Borromean windows of AABC and its parts, in soft-core wells

Particles move in the three-dimensional continuum at zero total momentum, with H = Σkᵢpᵢ² + gΣxᵢⱼ v(rᵢⱼ), p = −i∇ and v(r) = 2 exp(−(r/0.5)²) − exp(−r²). Here k = ħ²/2m is 1 for A, 1/3 for B and 1/4 for C, and x is 1.5 for AA, 1 for AB, 0.66 for AC and 0 for BC. Like particles are bosons. For AAB, AAC, ABC and AABC, numbered as written, bound the critical g above which H has negative spectrum. Which can be bound while none of their parts is?

Bounds are rounded outwards (lower ones down, upper ones up), which can only narrow a proved window. The table's ratios come from the printed bounds, and are also rounded outwards.

Counting nodes at zero energy shows that p² + gv first binds at g₀ ∈ [4.1876, 4.1877]. So a pair binds at g₀(kᵢ + kⱼ)/x, which is in [5.583, 5.584] for AA, [5.583, 5.584] for AB and [7.931, 7.932] for AC.
If the kinetic energy T is at least Σaᵢⱼpᵢⱼ², with each pᵢⱼ conjugate to rᵢⱼ, then H ≥ 0 for g ≤ g₀ min(a/x). The naive shares (kᵢ + kⱼ)/(number of bodies − 1) drop each pair's overall motion, and Hall and Post's (kᵢ + kⱼ)(mᵢ + mⱼ)/Σm do not. Better still, take a simplex with squared edges Dᵢⱼ, put (Dⱼₗ − Dᵢₗ)/2Dᵢⱼ of each spectator's pₗ into pᵢⱼ, match T whenever pᵢ = −pⱼ and the rest vanish, and tune D until a is nearly proportional to x. Shares and their equations are exact rationals, used unrounded, and decimals of a/x are rounded down. In the other direction, a trial state has negative energy above g = ⟨T⟩/⟨−Σxv⟩.

AAB. For AA and AB, the naive a/x = (2/3, 2/3) gives 2.791, and Hall and Post's (8/15, 16/15) gives only 2.233. Edges D₁₂ = 36 and D₁₃ = 29 give p₁₂ = (p₁ − p₂)/2 and p₁₃ = (p₁ − p₃)/2 − (7/58)p₂. Matching needs
a₁₂ + (648/841) a₁₃ = 2
(1/4) a₁₂ + (962/841) a₁₃ = 4/3
so T = (53/40) p₁₂² + (841/960) (p₁₃² + p₂₃²). Now a/x ≥ (0.8833, 0.8760), and nothing binds up to 3.668.

AAC. For AA and AC, the naive a/x = (2/3, 0.9469) gives 2.791, and Hall and Post's (4/9, 1.578) gives only 1.861. Edges D₁₂ = 14 and D₁₃ = 13 give p₁₂ = (p₁ − p₂)/2 and p₁₃ = (p₁ − p₃)/2 − (1/26)p₂. Matching needs
a₁₂ + (98/169) a₁₃ = 2
(1/4) a₁₂ + (205/169) a₁₃ = 5/4
so T = (575/361) p₁₂² + (507/722) (p₁₃² + p₂₃²). Now a/x ≥ (1.061, 1.063), and nothing binds up to 4.443.

ABC. For AB and AC, the naive a/x = (2/3, 0.9469) gives 2.791, and Hall and Post's (2/3, 1.183) gives 2.791. Edges D₁₂ = 23, D₁₃ = 41 and D₂₃ = 37 give p₁₂ = (p₁ − p₂)/2 − (2/23)p₃, p₁₃ = (p₁ − p₃)/2 + (7/41)p₂ and p₂₃ = (p₂ − p₃)/2 + (9/37)p₁. Matching needs
a₁₂ + 0.1084 a₁₃ + 0.0659 a₂₃ ≈ 1.333
0.3445 a₁₂ + a₁₃ + 0.5524 a₂₃ ≈ 1.25
0.1706 a₁₂ + 0.4499 a₁₃ + a₂₃ ≈ 0.5833
so T ≈ 1.244 p₁₂² + 0.8202 p₁₃² + 0.002070 p₂₃². Now a/x ≥ (1.244, 1.242), and nothing binds up to 5.200.

AABC. For AA, AB and AC, the naive a/x = (4/9, 4/9, 0.6313) gives 1.861, and Hall and Post's (8/27, 16/27, 1.052) gives only 1.240. Edges D₁₂ = 48, D₁₃ = 40, D₁₄ = 51 and D₃₄ = 44 give p₁₂ = (p₁ − p₂)/2, p₁₃ = (p₁ − p₃)/2 − (1/10)p₂ − (7/80)p₄, p₁₄ = (p₁ − p₄)/2 + (1/34)p₂ + (2/51)p₃ and p₃₄ = (p₃ − p₄)/2 + (1/8)(p₁ + p₂). Matching needs
a₁₂ + (18/25) a₁₃ + 0.4429 a₁₄ ≈ 2
(1/4) a₁₂ + (29/25) a₁₃ + 0.2124 a₁₄ + (9/64) a₃₄ ≈ 1.333
(1/4) a₁₂ + 0.3453 a₁₃ + 1.2803 a₁₄ + (25/64) a₃₄ ≈ 1.25
0.3403 a₁₃ + 0.5815 a₁₄ + a₃₄ ≈ 0.5833
so T ≈ 1.194 p₁₂² + 0.7947 (p₁₃² + p₂₃²) + 0.5267 (p₁₄² + p₂₄²) + 0.006568 p₃₄². Now a/x ≥ (0.7963, 0.7947, 0.7980), and nothing binds up to 3.327.

Sums of correlated Gaussians (their number and time in brackets) give upper bounds. A cluster also has negative spectrum once any part of it does, which gives the better upper bound 5.584 for ABC (from AB). The last column is the critical g relative to the g at which one of the cluster's pairs first binds, so it is at most 1.
cluster | critical g ≥ | ≤, small basis | ≤, large basis | ratio
AAB | 3.668 | 4.450 (8, 0.1 s) | 4.393 (32, 0.9 s) | [0.656, 0.787]
AAC | 4.443 | 5.370 (8, 0.1 s) | 5.263 (32, 1.1 s) | [0.795, 0.943]
ABC | 5.200 | 5.756 (8, 0.07 s) | 5.622 (32, 0.4 s) | [0.931, 1.000]
AABC | 3.327 | 4.219 (10, 0.3 s) | 4.168 (48, 4.2 s) | [0.595, 0.747]
AAB is bound with no bound part for 4.393 < g ≤ 5.583. AAC is bound with no bound part for 5.263 < g ≤ 5.583. For ABC no window below the pair's 5.583 is proved. AABC has negative spectrum before any pair does, but AAB is only excluded up to 3.668, so which of them binds first is undecided.